A quantum dot of 24 unit cubes in three layers

Layer 1:
· · · · ·
· A · · ·
· B C D ·
E F G H ·
I J · · ·

Layer 2:
· K · · ·
L M · · ·
N O P Q ·
R S T U V
· · · · ·

Layer 3:
· · · · ·
· · · · ·
W · · · ·
X · · · ·
· · · · ·

Layers are stacked along z, with x to the right and y up the page. Bound the lowest eigenvalue λ of the continuum −∇² in the union of A to X, with ψ = 0 on its surface. How is the kinetic energy shared between the directions?

Bounds, including the ranges in percent, are rounded outwards (lower ones down, upper ones up). Gaps and those ranges come from the printed bounds.

Enlarging the dot lowers λ, so the enclosing 5×5×3 box gives λ ≥ π²(1/25 + 1/25 + 1/9) ≥ 1.886. The ball of the same volume 24, with a radius just under 1.7895, lies lower too (Faber–Krahn), so λ ≥ π²/1.7895² ≥ 3.082. Along a wall-to-wall chord of length ℓ, the kinetic energy is at least π²/ℓ² per unit probability. Summed over the axis-parallel chords through a point, 1/ℓ² is 1/25 + 1/9 + 1/9 = 59/225 in R; 1/25 + 1/16 + 1/4 = 141/400 in S; 1/16 + 1/16 + 1/4 = 3/8 in F and O; 1/16 + 1/9 + 1/4 = 61/144 in B, E and N; 1/25 + 1/4 + 1/4 = 27/50 in T and U; 1/16 + 1/4 + 1/4 = 9/16 in G, H, M, P and Q; and no less in A, C, D, I, J, K, L, V, W and X. So λ ≥ 59π²/225 ≥ 2.588.

A plane section, which costs at least its own lowest level (certified separately), can replace two of the chords. Each cube then pays for its section and for the chord normal to it.

normal | sections and their lower bounds | a cheapest cube | λ ≥
x | ABFJKMOS 3.43; EILNRWX 4.45; CGPT, DHQU 4.93; V 19.73 | S: 3.43 + π²/25 | 3.82
y | EFGHRSTUVX 3.01; BCDNOPQW 3.49; ALM 9.58; IJ 12.33; K 19.73 | F: 3.01 + π²/16 | 3.62
z | KLMNOPQRSTUV 2.50; ABCDEFGHIJ 3.09; WX 12.33 | R: 2.50 + π²/9 | 3.59

The inscribed 3×2×2 box BCDFGHOPQSTU gives λ ≤ 11π²/18 ≤ 6.032. A better trial state mixes the normalized ground states of four boxes, each extended by zero: u₁ on BCDFGHOPQSTU (3×2×2, level 6.032), u₂ on ABFMOS (1×3×2, level 13.44), u₃ on LMNORS (2×3×1, level 13.44) and u₄ on EFIJ (2×2×1, level 14.81). Where they overlap, (∫uᵢuⱼ, ∫∇uᵢ·∇uⱼ) is (0.290, 1.36) for u₁u₂; (0.0907, 0.00696) for u₁u₃; (0.0356, −0.124) for u₁u₄; (0.360, 2.18) for u₂u₃; (0.0671, 0.0973) for u₂u₄. These are rounded to the safe side, and ψ = 50u₁ + 3u₂ + 4u₃ + 2u₄ has ∫ψ² ≥ 2668.8452 and ∫|∇ψ|² ≤ 15914.7116, so λ ≤ 5.964.

Hersch's method gives each shared face its own number p, and adds p∫ψ² over that face to the energy on one side and −p∫ψ² on the other, which changes nothing in total. Each cube then separates into intervals with these Robin coefficients at their ends (∞ at walls), and λ is at least the lowest cube's level. The table gives each interval's two coefficients and its ground state, with rounded constants and coordinates measured within the cube, and adds up the exact levels, each rounded down.

cube | x ends: ground state | y | z | level ≥
A | (∞, ∞): sin(πx) | (−2.2, ∞): sinh(2.14(1−y)) | (∞, −0.9): sin(0.542z) | 9.86 − 4.58 + 0.29 = 5.57
B | (∞, 0.2): sin(1.69x) | (−0.2, 2.2): sin(0.955(1−y) + 0.41) | (∞, −0.4): sin(1.26z) | 2.85 + 0.91 + 1.59 = 5.35
C | (−0.2, 0.7): cos(0.555x + 0.35) | (0.1, ∞): sin(1.63(1−y)) | (∞, 0): sin(πz/2) | 0.30 + 2.66 + 2.46 = 5.42
D | (−0.7, ∞): sin(0.921(1−x)) | (−0.1, ∞): sin(1.50(1−y)) | (∞, 0): sin(πz/2) | 0.84 + 2.26 + 2.46 = 5.56
E | (∞, −1.6): sinh(1.43x) | (2.2, ∞): sin(2.33(1−y)) | (∞, −0.2): sin(1.43z) | −2.04 + 5.41 + 2.05 = 5.42
F | (1.6, 0): cos(1.01(1−x)) | (2.9, 0.2): sin(1.30y + 0.42) | (∞, 0.1): sin(1.63z) | 1.01 + 1.69 + 2.66 = 5.36
G | (0, 0.8): cos(0.791x) | (∞, −0.1): sin(1.50y) | (∞, 0): sin(πz/2) | 0.62 + 2.26 + 2.46 = 5.34
H | (−0.8, ∞): sin(0.759(1−x)) | (∞, 0.1): sin(1.63y) | (∞, −0.1): sin(1.50z) | 0.57 + 2.66 + 2.26 = 5.49
I | (∞, −0.9): sin(0.542x) | (∞, −2.2): sinh(2.14y) | (∞, ∞): sin(πz) | 0.29 − 4.58 + 9.86 = 5.57
J | (0.9, ∞): sin(1.99(1−x)) | (∞, −2.9): sinh(2.88y) | (∞, ∞): sin(πz) | 3.97 − 8.31 + 9.86 = 5.52
K | (∞, ∞): sin(πx) | (−3.7, ∞): sinh(3.70(1−y)) | (∞, ∞): sin(πz) | 9.86 − 13.66 + 9.86 = 6.06
L | (∞, −1.9): sinh(1.80x) | (−1.3, ∞): sinh(0.978(1−y)) | (∞, ∞): sin(πz) | −3.24 − 0.96 + 9.86 = 5.66
M | (1.9, ∞): sin(2.27(1−x)) | (−1.9, 3.7): sinh(1.87(1−y) + 0.56) | (0.9, ∞): sin(1.99(1−z)) | 5.14 − 3.50 + 3.97 = 5.61
N | (∞, −1.2): sinh(0.790x) | (−0.5, 1.3): sin(0.344(1−y) + 0.26) | (∞, 2.9): sin(2.44z) | −0.63 + 0.11 + 5.96 = 5.44
O | (1.2, 0.2): cos(1.04x − 0.85) | (0, 1.9): cos(1.06y) | (0.4, ∞): sin(1.79(1−z)) | 1.09 + 1.12 + 3.20 = 5.41
P | (−0.2, 0.7): cos(0.555x + 0.35) | (0.1, ∞): sin(1.63(1−y)) | (0, ∞): cos(πz/2) | 0.30 + 2.66 + 2.46 = 5.42
Q | (−0.7, ∞): sin(0.921(1−x)) | (−0.2, ∞): sin(1.43(1−y)) | (0, ∞): cos(πz/2) | 0.84 + 2.05 + 2.46 = 5.35
R | (∞, −0.8): sin(0.759x) | (∞, 0.5): sin(1.84y) | (0.2, 2.3): sin(1.24(1−z) + 0.49) | 0.57 + 3.37 + 1.53 = 5.47
S | (0.8, 0): cos(0.791(1−x)) | (∞, 0): sin(πy/2) | (−0.1, ∞): sin(1.50(1−z)) | 0.62 + 2.46 + 2.26 = 5.34
T | (0, 0.8): cos(0.791x) | (∞, −0.1): sin(1.50y) | (0, ∞): cos(πz/2) | 0.62 + 2.26 + 2.46 = 5.34
U | (−0.8, 3.7): sinh(0.175(1−x) + 0.047) | (∞, 0.2): sin(1.69y) | (0.1, ∞): sin(1.63(1−z)) | −0.04 + 2.85 + 2.66 = 5.47
V | (−3.7, ∞): sinh(3.70(1−x)) | (∞, ∞): sin(πy) | (∞, ∞): sin(πz) | −13.66 + 9.86 + 9.86 = 6.06
W | (∞, ∞): sin(πx) | (0.8, ∞): sin(1.96(1−y)) | (−2.9, ∞): sinh(2.88(1−z)) | 9.86 + 3.83 − 8.31 = 5.38
X | (∞, ∞): sin(πx) | (∞, −0.8): sin(0.759y) | (−2.3, ∞): sinh(2.25(1−z)) | 9.86 + 0.57 − 5.06 = 5.37

Hence λ ≥ 5.34, set by G, S and T, which beats the planes' 3.82. Subdividing tightens this. Each row below uses the optimal p on its grid for the lower bound, and Rayleigh–Ritz with piecewise triquadratic functions for the upper one. Graded parts grow as 1:3:5 from both ends.

parts per side | numbers p | functions | lower | upper | gap/upper | time
1 | 38 | 81 | 5.41 | 5.80 | 6.7% | 10 ms
2 equal | 440 | 1043 | 5.54 | 5.73 | 3.3% | 70 ms
4 equal | 4064 | 10215 | 5.631 | 5.713 | 1.4% | 1.1 s
4 graded | 4064 | 10215 | 5.651 | 5.708 | 1.0% | 1.3 s
6 graded | 14328 | 36731 | 5.676 | 5.705 | 0.51% | 11 s

Let T be the ground state's kinetic energy along one axis. Multiplying that term by t is the same as dividing lengths along the axis by √t, and the new level is at most 5.705 + (t − 1)T.

axis | t | lower | upper | hence
x | 0.64 | 5.292 | 5.348 | T ≤ 1.15
x | 1.44 | 6.040 | 6.103 | T ≥ 0.761
y | 0.64 | 4.847 | 4.888 | T ≤ 2.39
y | 1.44 | 6.576 | 6.659 | T ≥ 1.97
z | 0.64 | 4.721 | 4.781 | T ≤ 2.74
z | 1.44 | 6.764 | 6.819 | T ≥ 2.40

With 5.676 ≤ λ ≤ 5.705, T is 13% to 21% of λ along x (the best trial state has 16.4%), 34% to 43% of λ along y (the best trial state has 39.0%) and 42% to 49% of λ along z (the best trial state has 44.6%).